Energy bounds for the spin-1 transverse-field Ising chain with bonds from the substitution A → AB, B → BAA

An infinite chain has spins Sₙ of length 1 (ħ = 1). A bond of type A adds −0.25 SˣₙSˣₙ₊₁ to H, and one of type B adds −SˣₙSˣₙ₊₁. Each site adds −Sᶻₙ. The letters are those of the infinite word that A → AB, B → BAA generates. Bound the ground-state energy per site, e.

Bounds are rounded outwards (lower ones down, upper ones up). Gaps come from the printed bounds.

The word begins ABBAABAAABABBAAABABABBAA. The letter counts transform by [[1, 2], [1, 1]], with leading eigenvalue 1 + √2, so A and B have frequencies 2 − √2 and −1 + √2. Counting longer words in the substituted ones gives theirs likewise. Share each term equally among the windows of three spins that hold it. H is the sum of the windows' operators, so e is at least the mean of their lowest levels.

bonds | frequency | operator | lowest level
AA | (2 − √2)/2 | −0.125 Sˣ₁Sˣ₂ − 0.125 Sˣ₂Sˣ₃ − (1/3) Sᶻ₁ − (1/3) Sᶻ₂ − (1/3) Sᶻ₃ | −1.0122
AB | (2 − √2)/2 | −0.125 Sˣ₁Sˣ₂ − 0.5 Sˣ₂Sˣ₃ − (1/3) Sᶻ₁ − (1/3) Sᶻ₂ − (1/3) Sᶻ₃ | −1.1207
BA | (2 − √2)/2 | −0.5 Sˣ₁Sˣ₂ − 0.125 Sˣ₂Sˣ₃ − (1/3) Sᶻ₁ − (1/3) Sᶻ₂ − (1/3) Sᶻ₃ | −1.1207
BB | (−4 + 3√2)/2 | −0.5 Sˣ₁Sˣ₂ − 0.5 Sˣ₂Sˣ₃ − (1/3) Sᶻ₁ − (1/3) Sᶻ₂ − (1/3) Sᶻ₃ | −1.2896

So e ≥ −1.1095.

From above, cut the chain into blocks in symmetrized ground states, so that cut bonds average to zero. For example, open blocks have ground energies −2.008 for A, −2.136 for B, −4.024 for AAA, −4.155 for AAB, −4.158 for ABA, −4.336 for ABB and −4.288 for BAB. Optimized cuts give e ≤ −1.041 for blocks of up to 2 spins, −1.0661 for 4, −1.0677 for 6, −1.0686 for 8 and −1.0689 for 10. With up to six, the main blocks are BABBA (43% of the spins), ABBA (25%) and BAAAB (18%). After 8 substitutions A and B become blocks of 985 and 1393 spins that tile the chain with the frequencies of A and B. On them, matrix-product states of bond dimension 16 have energies of at most −1054.00 and −1490.36, so the mean energy over the mean length gives e ≤ −1.0699.

In the optimized lower bounds below, each window may pass to the next any operator on their common spins, which can beat the shares printed above. A gap is the distance to −1.0699, as a fraction of |e| ≈ 1.0699.

spins | words | equal shares | gap | optimized | gap | time
3 | 4 | −1.1095 | 3.7% | −1.086 | 1.5% | 0.1 s
4 | 7 | −1.098 | 2.6% | −1.0739 | 0.37% | 0.6 s

Hence −1.0739 ≤ e ≤ −1.0699. The lower bound comes from the optimized windows of four spins in this table, by a separate certificate that is not printed.